Grand potential of free fermions on the stacked honeycomb lattice with two types of bond at T = 1/2

The infinite stacked honeycomb lattice has sites A and B in each cell (r₁,r₂,r₃). With a bare letter meaning cell 0, the bonds of type 1 are the translates of A–B, A–B(−1,0,0) and A–B(0,−1,0); those of type 2 are the translates of A–A(0,0,1) and B–B(0,0,1). Spinless fermions hop with the one-particle matrix h, whose elements are −1 on type 1 and −2 on type 2, with site energies 2 measured from the chemical potential. With Boltzmann's constant 1, bound W = 1 − T ln 2 − Ω, where Ω is the grand potential per site.

Bounds are rounded outwards (lower ones down, upper ones up), and the gaps between them come from the printed numbers.

Over h's eigenvalues ε, Ω = ⟨ε⟩/2 − T⟨ln 2cosh(ε/2T)⟩. So W is the mean of g(x) = (1/2) ln cosh(√x) over the spectrum of x = h². As a sum of T ln(1 + x/ν²) over Matsubara frequencies ν, g has derivatives of alternating sign. The largest absolute row sum of h is 9, so x ≤ 81.

Summing the squares in a row of hᵏ gives the diagonal of h²ᵏ.
h²: 3×2² + 3×1² = 15; h⁴: 15² + 2×8² + 11×4² + 6×1² = 535; h⁶: 74² + 2×66² + 3×41² + 8×24² + 6×12² + 2×8² + 18×6² + 3×2² + 6×1² = 25497; h⁸: 535² + 2×400² + 3×264² + 8×232² + 6×96² + 6×80² + 2×64² + 12×48² + 6×32² + 12×24² + 11×16² + 18×8² + 6×2² + 6×1² = 1392495.

For k = 0, 1, …, the moments mₖ = ⟨xᵏ⟩ begin 1, 15, 535, 25497, 1392495, 82138225, 5096991433, 328179656631. The means of (81 − x)xᵏ begin 66, 680, 17838, 672762, 30653870, 1556204792.

A Gauss, Radau or Lobatto rule replaces the spectrum by a few weighted nodes with the same moments up to order K, fixing none, one or both ends of x's range as nodes. The others are the roots of a polynomial that is orthogonal under the weight which vanishes at those ends. The rule integrates a Hermite interpolant of g, whose remainder has one sign, so rules with a node at 0 give lower bounds and the others upper bounds.
K = 1: Lobatto gives (22/27) g(0) + (5/27) g(81), so W ≥ 0.769.
   Gauss gives g(15), so W ≤ 1.591.
K = 2: Radau gives (62/107) g(0) + (45/107) g(107/3), so W ≥ 1.110.
   Radau gives 0.9336 g(340/33) + (155/2333) g(81) ≈ 1.176 + 0.276, so W ≤ 1.452.
K = 3: Lobatto gives 0.4948 g(0) + 0.4733 g(8919/340) + 0.03190 g(81) ≈ 0 + 1.048 + 0.132, so W ≥ 1.180.
   Gauss, from the roots of 155x² − 8736x + 48115, gives 0.7996 g(6.187) + 0.20036 g(50.174) ≈ 0.7201 + 0.6402, so W ≤ 1.361.
K = 4: Radau, from the roots of 48115x² − 3623265x + 47443908, gives 0.3970 g(0) + 0.48688 g(16.876) + 0.1161 g(58.43) ≈ 0 + 0.831 + 0.403, so W ≥ 1.234.
   Radau, from the roots of 178727x² − 8068113x + 34820979, gives 0.7329 g(4.833) + 0.2501 g(40.31) + 0.01700 g(81) ≈ 0.556 + 0.707 + 0.071, so W ≤ 1.334.

Gaps are relative to the last row's midpoint, W ≈ 1.28, and some odd K are skipped.
K | W ≥ | W ≤ | gap/W
5 | 1.252 | 1.312 | 4.7%
6 | 1.264 | 1.301 | 2.9%
7 | 1.270 | 1.293 | 1.8%
8 | 1.275 | 1.290 | 1.2%
10 | 1.2790 | 1.2850 | 0.47%
12 | 1.2806 | 1.2832 | 0.20%
14 | 1.2813 | 1.2825 | 0.094%
These rules and 14 exact moments took 0.2 s. The high-temperature series begins 15/4 − 535/24 + 2833/10 − 1578161/336 ≈ −4432, with growing terms. At K = 8, knowing only x ≤ 162 gives W ≤ 1.292, and having no ceiling W ≤ 1.293, which multiply the gap by 1.1 and 1.2.

The derivatives of ½√x tanh(√x/2T) and of √x alternate too. At K = 14, the first gives the energy −0.5540 ≤ ⟨H − μN⟩ ≤ −0.5478 per site, hence for the entropy s = (⟨H − μN⟩ − Ω)/T, 0.147 ≤ s ≤ 0.163. The second gives −0.601 ≤ Ω ≤ −0.564 at T = 0.